An infinite linear chain of Be, with a cell of 3 bohr and model ions

The chain runs along x with period a = 3 bohr, and each cell holds Be at (0, 0, 0), given as (x/a, y, z) with y and z in bohr. The atoms are clamped model ions, with Z = 2, r_c = 1 for Be. They repel as point charges, and attract an electron by −Z[erf(2r/r_c + 2) + erf(2r/r_c − 2)]/2r. Electrons, N = 2 per cell, move in all of three-dimensional space with kinetic energy p²/2 and repulsion 1/r (atomic units). Bound the ground-state energy per cell, e, in the limit of long periodic supercells. Then do the same for a second geometry (linear chain), with N = 2. That chain runs along x with period a = 5.4 bohr, and each cell holds Be at (0, 0, 0), given as (x/a, y, z) with y and z in bohr.

Bounds are rounded outwards (lower ones down, upper ones up). Gaps, percentages and bounds on energy differences come from the printed numbers.

From below. Replace the repulsion by erf(r/s)/r with s = 2.3, which is smaller and has a positive Fourier transform. Its energy then lies above its tangent at any reference charge (Onsager). Neutralize each ion by Gaussian clouds ∝ exp(−r²/w²), with the charges 1.1 (w = 1.6) + 0.9 (w = 2.7). The electrons become independent, and a cloud of charge q adds q erf(r/√(w² + s²))/r to its ion's potential, which makes it short-ranged:

r | 0.7 | 1 | 3 | 4 | 6
Be | 0.15 | −0.30 | −0.12 | −0.037 | −0.0030

The constants per cell are −N/(s√π) = −0.4906 for the electrons' self-energy, −0.6012 for the clouds', and 0.3696 from the leftover repulsions Σqq′ erfc(d/√(w² + w′² + s²))/d between sites at distance d. They come from these pairs, at unrounded d:

pair | d | number per cell | energy
Be–Be | 3.000 | 1 | 0.3500
Be–Be | 6.000 | 1 | 0.0190
Be–Be | 9.000 | 1 | 0.0006
others | – | – | 1×10⁻⁵

Neumann walls can only lower the levels, so cut space at a centred tube of cross-section 12 × 12. Outside it the potential exceeds −0.0061, so nothing there lies below the Fermi level, −0.0869. Each screened ion's potential is negative from the walls on, so adding its mirror images lowers the potential inside and makes it periodic. Those bands are certified with 887 cosine and plane waves, where a Schur complement for the others costs 0.00015 (partly a fixed safety margin on the levels), and on 52 k-points, where concavity in k costs 0.00041. With both allowances they sum to at least −0.4818, and the occupied ones, with all but the farthest waves' part of that complement, are:

band | parity | near k = 0 | sampled range | electrons | energy
1 | even in y, even in z | −0.392 | −0.392 to 0.083 | 1.54 | −0.4399
2 | odd in y, even in z | −0.092 | −0.092 to 0.435 | 0.23 | −0.0207
3 | even in y, odd in z | −0.092 | −0.092 to 0.435 | 0.23 | −0.0207
The energies total −0.4813. Concavity, the farthest waves and rounding take off another 0.0005.

From above. Take Bloch orbitals that vanish on the walls (750 waves, periodic parts frozen around each of 18 k-points). Confining the electric field to the tube can only raise its energy (Thomson), which bounds the electrostatics by an Ewald sum over mirror images, whose cores only repel. The freezing damps exchange at separation r by no more than a factor 1 − (r/29)², and what lies beyond is negative and dropped.

trial state | kinetic | ions and Hartree ≤ | exchange ≤ | e ≤ | time
unpolarized | 0.5324 | −0.9188 | −0.4084 | −0.794 | 1 s

The lower bound depends on the clouds as follows, each with its own s. The sums list the three constants in the order above, and gaps are relative to the trial state's exchange energy.

clouds | s | constants + bands | e ≥ | gap to −0.794, over 0.4084 | time
points (w = 0) | 2.9 | −0.3891 − 0.7782 + 0.1936 − 0.3497 | −1.324 | 130% | 0.5 s
2 (w = 2.1) | 2.3 | −0.4906 − 0.6008 + 0.3612 − 0.4739 | −1.205 | 101% | 0.5 s
1.1 (w = 1.6) + 0.9 (w = 2.7) | 2.3 | −0.4906 − 0.6012 + 0.3696 − 0.4818 | −1.204 | 100% | 0.5 s

At fixed clouds, s trades two losses, measured here in the best trial state: the dropped repulsion erfc(r/s)/r, mirror images included, and the energy of the density's fluctuations about its mean.

s | dropped repulsion | fluctuations | constants + bands | e ≥
1 | 0.0385 | 0.754 | −1.1284 − 0.7309 + 0.2494 − 0.0923 | −1.703
1.6 | 0.0977 | 0.369 | −0.7052 − 0.6738 + 0.2954 − 0.2156 | −1.300
2.3 | 0.195 | 0.200 | −0.4906 − 0.6012 + 0.3696 − 0.4818 | −1.204
2.9 | 0.293 | 0.132 | −0.3891 − 0.5423 + 0.4452 − 0.7581 | −1.245
3.4 | 0.380 | 0.0985 | −0.3319 − 0.4980 + 0.5129 − 0.9968 | −1.314

The walls can also be moved in. The spreads are the electrons' uncertified rms y and z.

tube | potential outside ≥ | e ≥ (Neumann) | spread | e ≤ (Dirichlet) | spread
7 × 7 | −0.13 | −1.321 | 1.59, 1.59 | −0.657 | 1.25, 1.25
10 × 10 | −0.022 | −1.213 | 1.62, 1.62 | −0.779 | 1.45, 1.45
12 × 12 | −0.0061 | −1.204 | 1.58, 1.58 | −0.794 | 1.51, 1.51

So −1.204 ≤ e ≤ −0.794, a gap of 0.205 per electron. Per cell it is 100% of the trial exchange energy and 52% of the upper bound's size. Narrowing the tube to 7 × 7 costs 0.117 below and 0.137 above. At s = 2.3 the two losses make up 47.6% and 48.8% of the gap, and the band sum's allowances 0.1%, which leaves 3.5% for the rest.

The second chain. With s = 3 and the clouds 1.1 (w = 2) + 0.9 (w = 2.2), the pair terms include 0.0518 from 1 Be–Be at 5.400 and 0.0001 from 1 Be–Be at 10.80. In a tube of 12 × 12, the floor outside is −0.0084 and the bands fill to −0.103:

band | parity | near k = 0 | sampled range | electrons | energy
1 | even in y, even in z | −0.246 | −0.246 to −0.103 | 2 | −0.3859
Concavity, the farthest waves and rounding take off another 0.0005.

trial state | kinetic | ions and Hartree ≤ | exchange ≤ | e ≤ | time
unpolarized | 0.3530 | −0.9544 | −0.3644 | −0.965 | 3 s

clouds | s | constants + bands | e ≥ | gap to −0.965, over 0.3644 | time
points (w = 0) | 3.5 | −0.3224 − 0.6448 + 0.0216 − 0.3376 | −1.284 | 88% | 2 s
2 (w = 2.1) | 3 | −0.3761 − 0.5346 + 0.0523 − 0.3879 | −1.247 | 77% | 1 s
1.1 (w = 2) + 0.9 (w = 2.2) | 3 | −0.3761 − 0.5358 + 0.0519 − 0.3864 | −1.247 | 77% | 1 s

s | dropped repulsion | fluctuations | constants + bands | e ≥
1.4 | 0.0387 | 0.477 | −0.8060 − 0.6902 + 0.0146 − 0.0655 | −1.548
2.1 | 0.0811 | 0.241 | −0.5373 − 0.6224 + 0.0262 − 0.1696 | −1.304
3 | 0.148 | 0.121 | −0.3761 − 0.5358 + 0.0519 − 0.3864 | −1.247
3.8 | 0.214 | 0.0738 | −0.2969 − 0.4687 + 0.0841 − 0.5892 | −1.271
4.5 | 0.273 | 0.0510 | −0.2508 − 0.4191 + 0.1174 − 0.7619 | −1.315

tube | potential outside ≥ | e ≥ (Neumann) | spread | e ≤ (Dirichlet) | spread
7 × 7 | −0.13 | −1.379 | 1.59, 1.59 | −0.851 | 1.21, 1.21
10 × 10 | −0.027 | −1.256 | 1.54, 1.54 | −0.954 | 1.45, 1.45
12 × 12 | −0.0084 | −1.247 | 1.49, 1.49 | −0.965 | 1.52, 1.52

So −1.247 ≤ e ≤ −0.965, a gap of 0.141 per electron. Per atom, the second energy minus the first lies between −0.453 and 0.239, though the upper bounds alone differ by −0.171.